Is the CCSD density matrix that of any state? FNB⁻ with B–N at 1.6 Å, (10e, 9o)

The model geometry is Cs, with these bond lengths in Å: B–N 1.31; N–F 1.36. Angle: F–N–B 150°. From there B–N is set to 1.6 Å, the pieces moving rigidly. H is the Coulomb Hamiltonian of 10 electrons in the 9 natural orbitals of a ¹A′ CASSCF/def2-SVP solution, with 6 inner orbitals (5 a′, 1 a″) kept full. This finite model is defined by its integrals in double precision, and its lower bounds say nothing about the continuum.

Orbitals (Cs labels; main atomic weights):
1 (a′): σ(B–N); B 2s 79%, N 2s 10%
2 (a′): σ(B–N, N–F); N 2s 59%, B 2p 26%
3 (a′): σ(N–F); F 2p 54%, N 2p 34%
4 (a′): in-plane π(B–N); N 2p 74%, B 2p 20%
5 (a″): π(B–N); N 2p 72%, B 2p 27%
6 (a″): π*(B–N); B 2p 64%, N 2p 26%
7 (a′): in-plane π*(B–N); B 2p 62%, N 2p 23%, non-valence 12%
8 (a′): σ*(N–F); N 2p 29%, F 2p 25%, N 2s 22%
9 (a′): σ*(B–N); B 2p 41%, N 2p 29%

The determinant Φ with occupations |222220000⟩ lies at −178.1997 hartree. E is H's lowest singlet eigenvalue, in millihartree (mEh) from there, and −E will be called the correlation energy. Which positivity conditions do the CCSD moments break, and does that take the CCSD energy below E?

Energy bounds are rounded outwards (lower ones down, upper ones up), and the Hartree–Fock, MP2, CCSD and CCSD(T) energies towards E. The bounds' gaps, and the percentages that follow, come from the printed numbers.

⟨H⟩ is linear in the one- and two-electron density matrices (the moments), so its minimum under conditions that every state obeys is a lower bound, here certified in interval arithmetic. The minimizing moments are called the optimum. With annihilators a, occupations n = a†a and their total N, ⟨B†B⟩ ≥ 0 for any linear combination B of monomials aa (D), a†a† (Q) or a†a (G). For aaa (T1) or a†aa (T2), the three-electron terms cancel in ⟨B†B + BB†⟩ ≥ 0. The moments are spin-invariant, and obey the sum rules ⟨X(N − 10)⟩ = ⟨XS_z⟩ = 0 for X = 1 or a†a.

Full CI (2,744 ¹A′ functions) gives a state Ψ with the leading weights |222220000⟩ 0.897, |222111100⟩ 0.019, |222202000⟩ 0.018, |222020200⟩ 0.013, |220220020⟩ 0.0095, |212211010⟩ 0.0056. Ψ proves E ≤ −164.871 and is numerically exact, so a lower bound's gap to that is its own slack. MP2, CCSD (iterated from the CISD amplitudes) and CCSD(T) are floating-point values for the same H, on the restricted Hartree–Fock solution that Φ relaxes to. Its HOMO–LUMO gap is 0.63 hartree. In mEh from Φ, it lies at −2.069, MP2 at −154.282, CCSD at −160.168 and CCSD(T) at −163.652.

The CCSD moments are symmetrized matrix elements between its left (Λ) and right states. They obey the sum rules and give its energy, but since the two states differ, squares need not be positive. Like the optima, they are uncertified. In this selection, n with no arrow counts both spins, and S is an orbital's spin.
rounded mean of | Ψ | CCSD | DQG+T1+T2 | DQG
n₁ | 1.991 | 1.993 | 1.990 | 1.978
n₂ | 1.973 | 1.976 | 1.973 | 1.960
n₃ | 1.959 | 1.961 | 1.959 | 1.955
n₄ | 1.935 | 1.942 | 1.932 | 1.923
n₅ | 1.924 | 1.930 | 1.921 | 1.909
n₆ | 0.080 | 0.072 | 0.082 | 0.101
n₇ | 0.067 | 0.060 | 0.069 | 0.084
n₈ | 0.048 | 0.045 | 0.049 | 0.057
n₉ | 0.024 | 0.022 | 0.024 | 0.034
a†₆↑a†₆↓a₅↓a₅↑ | −0.135 | −0.134 | −0.137 | −0.141
a†₇↑a†₇↓a₄↓a₄↑ | −0.116 | −0.113 | −0.118 | −0.124
a†₈↑a†₈↓a₃↓a₃↑ | −0.099 | −0.098 | −0.100 | −0.113
S₅·S₆ | −0.018 | −0.016 | −0.017 | −0.018
S₄·S₇ | −0.017 | −0.015 | −0.016 | −0.018

An eigenvalue is the least value of a condition's mean square over B with coefficients of norm 1. For the CCSD moments:
condition | eigenvalue | its operator B
D | −0.00033 | 0.70 a₇↓a₆↑ − 0.70 a₇↑a₆↓ − 0.10 a₈↓a₆↑ + 0.10 a₈↑a₆↓ + …
Q | −0.00035 | 0.76 a†₅↑a†₅↓ − 0.63 a†₄↑a†₄↓ + 0.10 a†₆↑a†₆↓ + …
G | −0.00032 | 0.51 a†₄↑a₇↑ − 0.51 a†₄↓a₇↓ + 0.48 a†₅↑a₆↑ − 0.48 a†₅↓a₆↓ + …
T1 | −0.00006 | 0.61 a₇↑a₆↓a₁↑ − 0.59 a₇↓a₆↑a₁↑ − 0.24 a₉↓a₆↑a₁↑ + 0.22 a₉↑a₆↓a₁↑ + 0.17 a₇↓a₆↑a₂↑ + …
T2 | −0.00030 | 0.44 n₆↑a₅↑ − 0.34 a†₇↑a₆↑a₄↑ − 0.25 a†₇↓a₆↓a₄↑ + 0.23 n₆↓a₅↑ + 0.22 n₇↑a₅↑ + …

CCSD violates D, for example on orbitals 4 [in-plane π(B–N)], 5 [π(B–N)], 6 [π*(B–N)] and 7 [in-plane π*(B–N)]. Take B₁ = a₅↑a₄↑ and B₂ = a₇↑a₆↑.
rounded mean of | Ψ | CCSD
B₁†B₁ = n₄↑n₅↑ | 0.93374 | 0.93775
B₂†B₂ = n₆↑n₇↑ | 0.00464 | 0.00204
B₁†B₂ = a†₄↑a†₅↑a₇↑a₆↑ | −0.04984 | −0.04505
In the last column the cross term's size exceeds the Cauchy–Schwarz limit √(0.93775×0.00204) = 0.04374. For B = B₁ + 19B₂, ⟨B†B⟩ = 0.93775 + 361×0.00204 − 38×0.04505 = −0.03771, against 0.71486 in Ψ.

CCSD violates Q, for example on orbitals 4 [in-plane π(B–N)], 5 [π(B–N)], 6 [π*(B–N)] and 7 [in-plane π*(B–N)]. Take B₁ = a†₆↑a†₇↑ and B₂ = a†₄↑a†₅↑.
rounded mean of | Ψ | CCSD
B₁†B₁ = (1−n₆↑)(1−n₇↑) = 1 − n₆↑ − n₇↑ + n₆↑n₇↑ | 0.93147 | 0.93609
B₂†B₂ = (1−n₄↑)(1−n₅↑) = 1 − n₄↑ − n₅↑ + n₄↑n₅↑ | 0.00454 | 0.00208
B₁†B₂ = a₇↑a₆↑a†₄↑a†₅↑ = a†₄↑a†₅↑a₇↑a₆↑ | −0.04984 | −0.04505
In the last column the cross term's size exceeds the Cauchy–Schwarz limit √(0.93609×0.00208) = 0.04413. For B = B₁ + 19B₂, ⟨B†B⟩ = 0.93609 + 361×0.00208 − 38×0.04505 = −0.02493, against 0.67649 in Ψ.

CCSD violates G, for example on orbitals 4 [in-plane π(B–N)], 5 [π(B–N)], 6 [π*(B–N)] and 7 [in-plane π*(B–N)]. Take B₁ = a†₇↑a₅↓, B₂ = a†₆↑a₄↓ and B₃ = a†₅↑a₇↓.
rounded mean of | Ψ | CCSD
B₁†B₁ = n₅↓(1−n₇↑) = n₅↓ − n₅↓n₇↑ | 0.93716 | 0.94142
B₂†B₂ = n₄↓(1−n₆↑) = n₄↓ − n₄↓n₆↑ | 0.93657 | 0.94097
B₃†B₃ = (1−n₅↑)n₇↓ = n₇↓ − n₅↑n₇↓ | 0.00874 | 0.00625
B₁†B₂ = a†₅↓a₇↑a†₆↑a₄↓ = −a†₅↓a†₆↑a₇↑a₄↓ | −0.00191 | −0.00208
B₁†B₃ = a†₅↓a₇↑a†₅↑a₇↓ = −a†₅↑a†₅↓a₇↓a₇↑ | 0.01126 | 0.01207
B₂†B₃ = a†₄↓a₆↑a†₅↑a₇↓ = a†₄↓a†₅↑a₇↓a₆↑ | −0.08111 | −0.07694
For B = B₁ − 4B₂ − 48B₃, the last column gives ⟨B†B⟩ = 0.94142 + 16×0.94097 + 2304×0.00625 + 8×0.00208 − 96×0.01207 − 384×0.07694 = −0.29010, against 3.84732 in Ψ.

The lower bounds L are:
conditions | L | gap over −E | seconds
DQ | −1721.893 | 944% | 0.7
DQG | −191.008 | 16% | 0.8
DQG+T1 | −177.039 | 7.4% | 1.7
DQG+T1+T2 | −166.287 | 0.86% | 14
Each comes with an identity ⟨H⟩ − L = a sum of squares, which holds for any moments that obey the sum rules. Split by condition, the certificates found give, in mEh:
certificate | moments | D | Q | G | T1 | T2 | rounding | ⟨H⟩ − L
DQ | Ψ | 158.109 | 1398.912 | – | – | – | 0.001 | 1557.022
DQ | CCSD | 156.606 | 1405.119 | – | – | – | 0.000 | 1561.725
DQG | Ψ | 1.368 | 6.915 | 17.852 | – | – | 0.002 | 26.137
DQG | CCSD | 1.344 | 7.301 | 22.195 | – | – | 0.000 | 30.840
DQG+T1 | Ψ | 0.182 | 1.298 | 4.564 | 6.123 | – | 0.001 | 12.168
DQG+T1 | CCSD | 0.175 | 1.442 | 9.949 | 5.305 | – | 0.000 | 16.871
DQG+T1+T2 | Ψ | 0.000 | 0.021 | 0.387 | 0.014 | 0.993 | 0.001 | 1.416
DQG+T1+T2 | CCSD | 0.000 | 0.086 | 2.106 | 0.020 | 3.907 | 0.000 | 6.119

CCSD is at least 4.703 mEh above E (about 2.9% of −E), although no state has its moments. CCSD(T) is at least 1.219 mEh above E (about 0.74% of −E). MP2 is at least 10.589 mEh above E (about 6.4% of −E).